Klein–Gordon levels of a spinless particle in the Gaussian well, from both sides

In the continuum in three dimensions (ħ = c = 1, unit mass), (E − V)²ψ = (1 − ∇²)ψ with V = −2.5e^(−0.1r²). Bound the lowest positive E for ℓ = 2, ℓ = 3 and ℓ = 4. Errors are relative to the binding energy 1 − E.

Bounds are rounded outwards (lower ones down, upper ones up). Errors come from the printed numbers.

In each sector, and for any φ(r), completing a square gives 1 − ∇² ≥ M = 1 + φ′ + (2ℓ + 2)φ/r − φ². A solution needs (E − V)² ≥ M somewhere, and V ≤ 0, so E ≥ inf L with L = V + √M. From above, a trial energy E < 1 is at or above the level once ⟨(E − V)²⟩ ≥ 1 + ⟨p²⟩ in some state, so any reduced radial function u gives E ≤ ⟨V⟩ + √(1 + ⟨p²⟩ − ⟨V²⟩ + ⟨V⟩²). From a simple start, and with coefficients from convex optimization, each step adds the term that does best and can be rounded and proved in interval arithmetic, with near ties going to the shorter formula. A few of the others, picked by rank, are compared with it, using unrounded and uncertified optima. The tables give L at a few radii, the lower bound's error, and the time to round and prove it. Errors are measured from the middle of a validated node count's interval.

Take ℓ = 2.
1. With φ = 0.7 + 0.43r e^(−0.2r), M = 4.2/r + 0.51 + 3.01e^(−0.2r) − 0.688r e^(−0.2r) − 0.1849r²e^(−0.4r) and L ≥ 0.131, tightest at r ≈ 1.6.
2. Adding r e^(−0.1r) removes 83% of the error. That gain would be 99% as large with r/(100 + r²) and 27% with r/√(4 + r²). The constant drops out. With φ = 1.76r e^(−0.2r) − 0.54r e^(−0.1r), M = 1 − 3.78e^(−0.1r) + 0.054r e^(−0.1r) + 12.32e^(−0.2r) − 0.352r e^(−0.2r) − 0.2916r²e^(−0.2r) + 1.9008r²e^(−0.3r) − 3.0976r²e^(−0.4r) and L ≥ 0.221, tightest at r ≈ 1.9.
3. Adding r/(25 + r²) removes 77% of the error. That gain would be 28% as large with r e^(−2r) and under 1% with r e^(−5r). With φ = 0.8r e^(−0.2r) − 0.858r e^(−0.1r) + 26.12r/(25 + r²), φ′ + 6φ/r = 0.16(35 − r)e^(−0.2r) + 0.0858(r − 70)e^(−0.1r) + 130.6(35 + r²)/(25 + r²)² and L ≥ 0.2347, tightest at r ≈ 1.5.
4. Adding r/(100 + r²) removes 62% of the error. That gain would be 98% as large with r e^(−0.5r) and 24% with 1/(10 + r). With φ = −0.26r e^(−0.2r) + 0.7r e^(−0.1r) + 36.9r/(25 + r²) − 97.25r/(100 + r²), φ′ + 6φ/r = 0.052(r − 35)e^(−0.2r) + 0.07(70 − r)e^(−0.1r) + 184.5(35 + r²)/(25 + r²)² − 486.25(140 + r²)/(100 + r²)² and L ≥ 0.2373, tightest at r ≈ 1.6 and 3.0.
A node count gives 0.238893 < E < 0.238894.
step | L(0.8) | L(1.4) | L(2) | L(2.7) | L(4) | error | time
1 | 0.442 | 0.147 | 0.161 | 0.304 | 0.534 | 14% | 60 ms
2 | 0.332 | 0.240 | 0.223 | 0.246 | 0.251 | 2.4% | 0.1 s
3 | 0.2500 | 0.2351 | 0.2376 | 0.2422 | 0.2394 | 0.55% | 0.2 s
4 | 0.2417 | 0.2375 | 0.2377 | 0.2377 | 0.2634 | 0.21% | 0.3 s
u = r³ e^(−1.5r) has ⟨p²⟩ = 9/4 = 2.25, ⟨V⟩ ≈ −1.4682 and ⟨V²⟩ ≈ 2.4232, so the root is about 1.7270 and E ≤ 0.259 (2.6%). u = r³ e^(−2.06√(r² + 4)) has ⟨p²⟩ ≈ 2.257354, ⟨V⟩ ≈ −1.510519 and ⟨V²⟩ ≈ 2.477131, so the root is about 1.749826 and E ≤ 0.23931 (0.055%). The Schrödinger level, near 0.5382 with its rest mass, is too high by about 39%.

Take ℓ = 3.
1. With φ = 0.96, M = 7.68/r + 0.0784 and L ≥ 0.271, tightest at r ≈ 1.7 and ∞.
2. Adding r/(4 + r²) removes 71% of the error. That gain would be 99.5% as large with r e^(−0.5r). With φ = 0.8 + 4r/(4 + r²), M = 6.4/r + 0.36 + 36/(4 + r²) − 6.4r/(4 + r²) − 24r²/(4 + r²)² and L ≥ 0.515, tightest at r ≈ 2.4.
3. Adding r e^(−r) removes 84% of the error. That gain would be 75% as large with r/(25 + r²). With φ = 0.55 + 7.2r/(4 + r²) − 2.92r e^(−r), M = 4.4/r + 0.6975 + 64.8/(4 + r²) − 7.92r/(4 + r²) − 26.28e^(−r) + 6.132r e^(−r) − 66.24r²/(4 + r²)² + 42.048r²e^(−r)/(4 + r²) − 8.5264r²e^(−2r) and L ≥ 0.598, tightest at r ≈ 2.4.
A node count gives 0.613642 < E < 0.613643.
step | L(1) | L(1.7) | L(2.4) | L(3.2) | L(5) | error | time
1 | 0.523 | 0.271 | 0.405 | 0.676 | 1.065 | 89% | 20 ms
2 | 1.161 | 0.639 | 0.516 | 0.598 | 0.827 | 26% | 60 ms
3 | 0.628 | 0.619 | 0.598 | 0.623 | 0.656 | 4.0% | 0.1 s
u = r⁴ e^(−1.6r) has ⟨p²⟩ = 2.56, ⟨V⟩ ≈ −1.1889 and ⟨V²⟩ ≈ 1.6792, so the root is about 1.8150 and E ≤ 0.627 (3.5%). u = r^5.39 e^(−2.25r) has ⟨p²⟩ ≈ 2.822520, ⟨V⟩ ≈ −1.288128 and ⟨V²⟩ ≈ 1.862742, so the root is about 1.902381 and E ≤ 0.61426 (0.16%).

Take ℓ = 4.
1. With φ = 0.5 + 5.5r/(4 + r²), M = 5/r + 0.75 + 60.5/(4 + r²) − 5.5r/(4 + r²) − 41.25r²/(4 + r²)² and L ≥ 0.8633, tightest at r ≈ 2.6 and 78.
2. Adding r e^(−r) removes 62% of the error. That gain would be 70% as large with r/(25 + r²). With φ = 0.26 + 8.4r/(4 + r²) − 2.5r e^(−r), M = 2.6/r + 0.9324 + 92.4/(4 + r²) − 4.368r/(4 + r²) − 27.5e^(−r) + 3.8r e^(−r) − 87.36r²/(4 + r²)² + 42r²e^(−r)/(4 + r²) − 6.25r²e^(−2r) and L ≥ 0.9145, tightest at r ≈ 2.7.
3. Adding e^(−0.2r) removes 98% of the error. That gain would be 99.9% as large with r/√(4 + r²). With φ = −0.1 + 6.8r/(4 + r²) − 5.536r e^(−r) + 2.2171e^(−0.2r), φ′ + 10φ/r = −1/r + 6.8(44 + 9r²)/(4 + r²)² + 5.536(r − 11)e^(−r) + 0.44342(50/r − 1)e^(−0.2r) and L ≥ 0.94492, tightest at r ≈ 1.7, 2.7 and 4.6.
A node count gives 0.945549 < E < 0.945550.
step | L(1) | L(2.1) | L(2.8) | L(3.7) | L(5) | error | time
1 | 1.6238 | 0.9173 | 0.8680 | 0.9661 | 1.0839 | 151% | 80 ms
2 | 1.0801 | 0.9436 | 0.9155 | 0.9585 | 1.0065 | 57% | 0.2 s
3 | 1.01822 | 0.94526 | 0.94496 | 0.94548 | 0.94550 | 1.2% | 0.3 s
u = r⁵ e^(−2.03√(r² + 2.25)) has ⟨p²⟩ ≈ 3.20133, ⟨V⟩ ≈ −1.05240 and ⟨V²⟩ ≈ 1.31164, so the root is about 1.99931 and E ≤ 0.9470 (2.7%).

Without the node counts, the best bounds above put the steps from one of these levels to the next between 0.358 and 0.377, and between 0.330 and 0.349.